Casimir bounds for a Heisenberg magnet in a field on an infinite chain of corner-sharing squares

Site i has spin sᵢ and spin vector Sᵢ (ħ = 1). H is the sum of h over all shifts of the site numbers by multiples of 3. Enclose the ground-state energy per cell, e₀, for
  (a) h = S₁·S₂ + S₁·S₃ + S₂·S₄ + S₃·S₄ − 4(S₁ᶻ + S₂ᶻ + S₃ᶻ), with all spins 1
  (b) h = S₁·S₂ + 2S₁·S₃ + 2S₂·S₄ + S₃·S₄ − 5(S₁ᶻ + S₂ᶻ + S₃ᶻ), with spin 3/2 on site 1; 1/2 on sites 2 and 3

Bounds are rounded outwards (lower ones down, upper ones up). Percentages come from the rounded numbers as printed.

(a) Giving each term its own lowest eigenvalue, e₀ ≥ −20. Larger blocks can do better, and the addition of angular momenta solves some of them. Translates of a term count as the same term.

Two groups of sites whose spins add up to p and q have, at total spin S, a scalar product of at least [S(S+1) − p(p+1) − q(q+1)]/2. When a block's field μ equals one of its allowed values of S, S(S+1)/2 − μS is least there. Allowing single bonds to take shares of the field, write h as the sum of the left sides in
  2(−S₂ᶻ) ≥ −2
  2(−S₃ᶻ) ≥ −2
  S₄·S₂ − (S₂ + S₄)ᶻ ≥ (2 − 2·2)/2 − 1 = −2
  S₄·S₃ − (S₃ + S₄)ᶻ ≥ −2
  S₁·S₂ − (S₁ + S₂)ᶻ ≥ −2
  S₁·S₃ − (S₁ + S₃)ᶻ ≥ −2
The shared terms add up: −2 − 1 − 1 = −4 for S₂ᶻ, S₃ᶻ; −1 − 1 − 1 − 1 = −4 for S₁ᶻ. So e₀ ≥ −12.

Allowing stars (a site with some of its neighbours), write h as the sum of the left sides in
  S₄·(S₂ + S₅) − 2(S₂ + S₄ + S₅)ᶻ ≥ (6 − 2 − 6)/2 − 4 = −5
  S₄·(S₃ + S₆) − 2(S₃ + S₄ + S₆)ᶻ ≥ −5
Here −1·2 − 1·2 = −4 for S₁ᶻ; −1·4 = −4 for S₂ᶻ, S₃ᶻ. So e₀ ≥ −10. Allowing bipartite blocks (two groups with every bond between them) gains nothing.

For an upper bound, take coherent spins in a plane that contains the field, with sites 1 to 3 at 300°, 30°, 30° from the field in every cell. Each bond gives its coupling times sᵢsⱼ times a cosine, and each site its field term with sᵢ times a cosine. Leaving out any zeros, ⟨h⟩ = −4·(1/2) − 4·(√3/2) − 4·(√3/2) = −2 − 4√3 ≤ −8.9282.

Hence −10 ≤ e₀ ≤ −8.9282, a gap of 12% of the trial energy's depth below the spectrum's mean (at 0). A ring of 6 sites gives −9.500 (uncertified).

(b) Term by term, e₀ ≥ −20.

If the spins of two groups of sites add up to p ≥ q, the scalar product of their spin vectors is at least −q(p + 1). Allowing single bonds to take shares of the field, write h as the sum of the left sides in
  5(−S₂ᶻ) ≥ −5/2
  2S₄·S₂ ≥ −2·(1/2)·(5/2) = −5/2
  S₄·S₃ − 2(S₃ + S₄)ᶻ ≥ (6 − 15/4 − 3/4)/2 − 4 = −13/4
  S₁·S₂ ≥ −(1/2)·(5/2) = −5/4
  (1/2)S₁·S₃ ≥ −(1/2)·(1/2)·(5/2) = −5/8
  (3/2)[S₁·S₃ − 2(S₁ + S₃)ᶻ] ≥ (3/2)[(6 − 15/4 − 3/4)/2 − 4] = −39/8
Here −1·2 − (3/2)·2 = −5 for S₁ᶻ, S₃ᶻ; 1/2 + 3/2 = 2 for S₁·S₃. So e₀ ≥ −15.

Allowing stars, write h as the sum of the left sides in
  (1/2)[S₁·S₃ − 2(S₁ + S₃)ᶻ] ≥ (1/2)[(6 − 15/4 − 3/4)/2 − 4] = −13/8
  (3/2)[S₄·(S₂ + S₆) − (3/2)(S₂ + S₄ + S₆)ᶻ] ≥ (3/2)[(15/4 − 15/4 − 2)/2 − 9/4] = −39/8
  (1/2)[S₄·(S₃ + S₅) − (3/2)(S₃ + S₄ + S₅)ᶻ] ≥ (1/2)[(15/4 − 15/4 − 2)/2 − 9/4] = −13/8
  (1/2)[S₄·(S₂ + S₃ + S₅) − 2(S₂ + S₃ + S₄ + S₅)ᶻ] ≥ (1/2)[(6 − 2·(15/4))/2 − 4] = −19/8
Here 1/2 + 3/2 = 2 for S₁·S₃; −(1/2)·2 − (3/2)·(3/2) − (1/2)·(3/2) − (1/2)·2 = −5 for S₁ᶻ, S₃ᶻ; 3/2 + 1/2 = 2 for S₂·S₄; −(3/2)·(3/2) − (1/2)·(3/2) − (1/2)·4 = −5 for S₂ᶻ; 1/2 + 1/2 = 1 for S₃·S₄, S₁·S₂. So e₀ ≥ −21/2 = −10.5.

Allowing bipartite blocks, write h as the sum of the left sides in
  (1/9)[S₄·(S₂ + S₅) − (3/2)(S₂ + S₄ + S₅)ᶻ] ≥ (1/9)[(15/4 − 15/4 − 2)/2 − 9/4] = −13/36
  (4/3)[S₄·(S₂ + S₆) − (3/2)(S₂ + S₄ + S₆)ᶻ] ≥ (4/3)[(15/4 − 15/4 − 2)/2 − 9/4] = −13/3
  (1/9)[S₄·(S₃ + S₆) − (3/2)(S₃ + S₄ + S₆)ᶻ] ≥ −13/36
  (1/3)[S₄·(S₂ + S₃ + S₅) − 2(S₂ + S₃ + S₄ + S₅)ᶻ] ≥ (1/3)[(6 − 2·(15/4))/2 − 4] = −19/12
  (1/3)[S₄·(S₃ + S₅ + S₆) − 2(S₃ + S₄ + S₅ + S₆)ᶻ] ≥ −19/12
  (2/9)[(S₁ + S₄)·(S₂ + S₃) − 3(S₁ + S₂ + S₃ + S₄)ᶻ] ≥ (2/9)[(12 − 12 − 2)/2 − 9] = −20/9
Here 1/9 + 4/3 + 1/3 + 2/9 = 2 for S₂·S₄; 1/9 + 1/3 + 1/3 + 2/9 = 1 for S₁·S₂, S₃·S₄; −(1/9)·(3/2) − (4/3)·(3/2) − (1/9)·(3/2) − (1/3)·2 − (1/3)·2 − (2/9)·6 = −5 for S₁ᶻ; −(1/9)·3 − (4/3)·(3/2) − (1/3)·4 − (1/3)·2 − (2/9)·3 = −5 for S₂ᶻ; 4/3 + 1/9 + 1/3 + 2/9 = 2 for S₁·S₃; −(4/3)·(3/2) − (1/9)·3 − (1/3)·2 − (1/3)·4 − (2/9)·3 = −5 for S₃ᶻ. So e₀ ≥ −94/9 ≥ −10.4445.

For an upper bound, take the state, repeated every three sites, with
  S₄ and S₂ + S₆ (spin 1) coupled to spin 3/2 up, with scalar product −1 and ⟨S₂ᶻ⟩ = ⟨S₆ᶻ⟩ = 1/5, ⟨S₄ᶻ⟩ = 11/10
In a group of sites at its largest spin p, Sᵢ acts as sᵢ/p times the group's spin, and an inner bond gives sᵢsⱼ. The moments follow from a rule: if spins p and q are coupled to total spin S with Sᶻ = S, the first has the mean z component [S(S+1) + p(p+1) − q(q+1)]/(2S + 2). A bond between separate factors of the state gives ⟨Sᵢᶻ⟩⟨Sⱼᶻ⟩. This gives ⟨h⟩ = (11/10)·(1/5) + 2·(−1/2) + 2·(−1/2) + (1/5)·(11/10) − 5·(3/2) = −9.06.

Hence −10.4445 ≤ e₀ ≤ −9.06, a gap of 15% of the trial energy's depth below the spectrum's mean (at 0). A ring of 9 sites gives −9.689.